Temple's inequality for a cosine potential between two walls

(a) A particle on 0 < θ < π, with ψ = 0 at both ends, has H = −d²/dθ² + V with V = −cos θ + 4 cos 2θ (ħ²/2m = 1). E₀ is its lowest energy. Enclose E₀ from the mean and variance of H in simple states, with a proved bound on the next level.
(b) As in (a), with V = −2 cos θ + 4 cos 2θ.
(c) As in (a), with V = −10 cos θ + 4 cos 2θ.

Bounds are rounded outwards (lower ones down, upper ones up), ρ is rounded down, and energy variances are rounded up. Gaps and percentages come from the rounded numbers as printed.

(a) Writing ψ = f(θ) sin θ turns H into −∇² + V on f, where ∇²f = f″ + 2f′ cot θ, with weight sin²θ, and V gains the constant 1. With c = cos θ ∈ [−1, 1] and the constant 1 included, V = 8c² − c − 3.

Let E₁ be the next level. Without V, level n is n(n + 2). Since
  V + 97/32 = 8c² − c + 1/32 = 8(c − 1/16)² ≥ 0
min–max gives E₁ ≥ 3 − 97/32 = −1/32.

If E₁ ≥ ρ, then (H − E₀)(H − ρ) ≥ 0, so a state of mean energy η < ρ and variance σ² gives Temple's bounds η − σ²/(ρ − η) ≤ E₀ ≤ η. Take ρ = −1/16.

For f = 1, (H + 3)f = 8c² − c. Averaging over the normalized measure, ⟨cⁿ⁺²⟩/⟨cⁿ⟩ = (n + 1)/(n + 4) and odd moments vanish, so ⟨c²⟩ = 1/4 and ⟨c⁴⟩ = 1/8. Then
  (f, (H + 3)f) = ⟨8c² − c⟩ = 2
  ‖(H + 3)f‖² = ⟨64c⁴ − 16c³ + c²⟩ = 8 + 1/4 = 33/4
so η = −3 + 2 = −1 and σ² = 33/4 − 2² = 17/4. Thus E₀ ≥ −1 − (17/4)/(−1/16 + 1) = −83/15 > −5.534.

For f = 1 + c/5 − 3c²/5, (H + 1)f = −24c⁴/5 + 11c³/5 + 21c²/5 − 4c/5 − 4/5. With ⟨c⁶⟩ = 5/64 and ⟨c⁸⟩ = 7/128 as well,
  ‖f‖² = ⟨9c⁴/25 − 6c³/25 − 29c²/25 + 2c/5 + 1⟩ = 9/200 − 29/100 + 1 = 151/200
  (f, (H + 1)f) = ⟨72c⁶/25 − 57c⁵/25 − 172c⁴/25 + 88c³/25 + 113c²/25 − 24c/25 − 4/5⟩ = 9/40 − 43/50 + 113/100 − 4/5 = −61/200
  ‖(H + 1)f‖² = ⟨576c⁸/25 − 528c⁷/25 − 887c⁶/25 + 654c⁵/25 + 109c⁴/5 − 256c³/25 − 152c²/25 + 32c/25 + 16/25⟩ = 63/50 − 887/320 + 109/40 − 38/25 + 16/25 = 533/1600
so η = −1 + (−61/200)/(151/200) = −212/151 and σ² = (533/1600)/(151/200) − (61/151)² < 0.279. Thus E₀ ≥ −212/151 − 0.279/(−1/16 + 212/151) > −1.612.

So −1.612 ≤ E₀ ≤ −1.403, a gap of 8.0% of the zero-point energy (2.61). Numerically (uncertified) E₀ ≈ −1.4229. On the same scale the lower bounds −5.534 and −1.612 miss it by 158% and 7.2%, and the upper bounds −1.000 and −1.403 by 16% and 0.76%. With the numerical E₁ ≈ 3.658 for ρ, the last state would give about −1.4591 (uncertified).

(b) With c = cos θ ∈ [−1, 1] and the constant 1 included, V = 8c² − 2c − 3.

Without V, level n is n(n + 2). Since
  V + 25/8 = 8c² − 2c + 1/8 = 8(c − 1/8)² ≥ 0
min–max gives E₁ ≥ 3 − 25/8 = −1/8.

Take ρ = −1/8.

For f = 1 + c/2, (H + 1)f = 4c³ + 7c² − 3c/2 − 2. Averaging over the normalized measure, ⟨cⁿ⁺²⟩/⟨cⁿ⟩ = (n + 1)/(n + 4) and odd moments vanish, so ⟨c²⟩ = 1/4, ⟨c⁴⟩ = 1/8 and ⟨c⁶⟩ = 5/64. Then
  ‖f‖² = ⟨c²/4 + c + 1⟩ = 1/16 + 1 = 17/16
  (f, (H + 1)f) = ⟨2c⁴ + 15c³/2 + 25c²/4 − 5c/2 − 2⟩ = 1/4 + 25/16 − 2 = −3/16
  ‖(H + 1)f‖² = ⟨16c⁶ + 56c⁵ + 37c⁴ − 37c³ − 103c²/4 + 6c + 4⟩ = 5/4 + 37/8 − 103/16 + 4 = 55/16
so η = −1 + (−3/16)/(17/16) = −20/17 and σ² = (55/16)/(17/16) − (3/17)² = 926/289. Thus E₀ ≥ −20/17 − (926/289)/(−1/8 + 20/17) = −604/143 > −4.224.

For f = 1 + c/4 − c²/2, (H + 1)f = −4c⁴ + 3c³ + 9c²/2 − 7c/4 − 1. With ⟨c⁸⟩ = 7/128 as well,
  ‖f‖² = ⟨c⁴/4 − c³/4 − 15c²/16 + c/2 + 1⟩ = 1/32 − 15/64 + 1 = 51/64
  (f, (H + 1)f) = ⟨2c⁶ − 5c⁵/2 − 11c⁴/2 + 5c³ + 73c²/16 − 2c − 1⟩ = 5/32 − 11/16 + 73/64 − 1 = −25/64
  ‖(H + 1)f‖² = ⟨16c⁸ − 24c⁷ − 27c⁶ + 41c⁵ + 71c⁴/4 − 87c³/4 − 95c²/16 + 7c/2 + 1⟩ = 7/8 − 135/64 + 71/32 − 95/64 + 1 = 1/2
so η = −1 + (−25/64)/(51/64) = −76/51 and σ² = (1/2)/(51/64) − (25/51)² = 1007/2601. Thus E₀ ≥ −76/51 − (1007/2601)/(−1/8 + 76/51) = −988/557 > −1.774.

So −1.774 ≤ E₀ ≤ −1.490, a gap of 11% of the zero-point energy (2.61). Numerically (uncertified) E₀ ≈ −1.5189. On the same scale the lower bounds −4.224 and −1.774 miss it by 104% and 9.8%, and the upper bounds −1.176 and −1.490 by 13% and 1.1%. With the numerical E₁ ≈ 3.614 for ρ, the last state would give about −1.5660 (uncertified).

(c) With c = cos θ ∈ [−1, 1] and the constant 1 included, V = 8c² − 10c − 3.

Without V, level n is n(n + 2). Since
  V + 49/8 = 8c² − 10c + 25/8 = 8(c − 5/8)² ≥ 0
min–max gives E₁ ≥ 3 − 49/8 = −25/8.

Take ρ = −25/8.

For f = 1 + c, (H + 4)f = 8c³ − 2c² − 6c + 1. Averaging over the normalized measure, ⟨cⁿ⁺²⟩/⟨cⁿ⟩ = (n + 1)/(n + 4) and odd moments vanish, so ⟨c²⟩ = 1/4, ⟨c⁴⟩ = 1/8 and ⟨c⁶⟩ = 5/64. Then
  ‖f‖² = ⟨c² + 2c + 1⟩ = 1/4 + 1 = 5/4
  (f, (H + 4)f) = ⟨8c⁴ + 6c³ − 8c² − 5c + 1⟩ = 1 − 2 + 1 = 0
  ‖(H + 4)f‖² = ⟨64c⁶ − 32c⁵ − 92c⁴ + 40c³ + 32c² − 12c + 1⟩ = 5 − 23/2 + 8 + 1 = 5/2
so η = −4 and σ² = (5/2)/(5/4) = 2. Thus E₀ ≥ −4 − 2/(−25/8 + 4) = −44/7 > −6.286.

For f = 1 + 3c/2 + c²/2, (H + 4)f = 4c⁴ + 7c³ − 5c²/2 − 4c. With ⟨c⁸⟩ = 7/128 as well,
  ‖f‖² = ⟨c⁴/4 + 3c³/2 + 13c²/4 + 3c + 1⟩ = 1/32 + 13/16 + 1 = 59/32
  (f, (H + 4)f) = ⟨2c⁶ + 19c⁵/2 + 53c⁴/4 + 5c³/4 − 17c²/2 − 4c⟩ = 5/32 + 53/32 − 17/8 = −5/16
  ‖(H + 4)f‖² = ⟨16c⁸ + 56c⁷ + 29c⁶ − 67c⁵ − 199c⁴/4 + 20c³ + 16c²⟩ = 7/8 + 145/64 − 199/32 + 4 = 59/64
so η = −4 + (−5/16)/(59/32) = −246/59 and σ² = (59/64)/(59/32) − (10/59)² = 3281/6962. Thus E₀ ≥ −246/59 − (3281/6962)/(−25/8 + 246/59) = −134/29 > −4.621.

So −4.621 ≤ E₀ ≤ −4.169, a gap of 15% of the zero-point energy (2.92). Numerically (uncertified) E₀ ≈ −4.2003. On the same scale the lower bounds −6.286 and −4.621 miss it by 71% and 14%, and the upper bounds −4.000 and −4.169 by 6.9% and 1.1%. With the numerical E₁ ≈ 2.353 for ρ, the last state would give about −4.2417 (uncertified).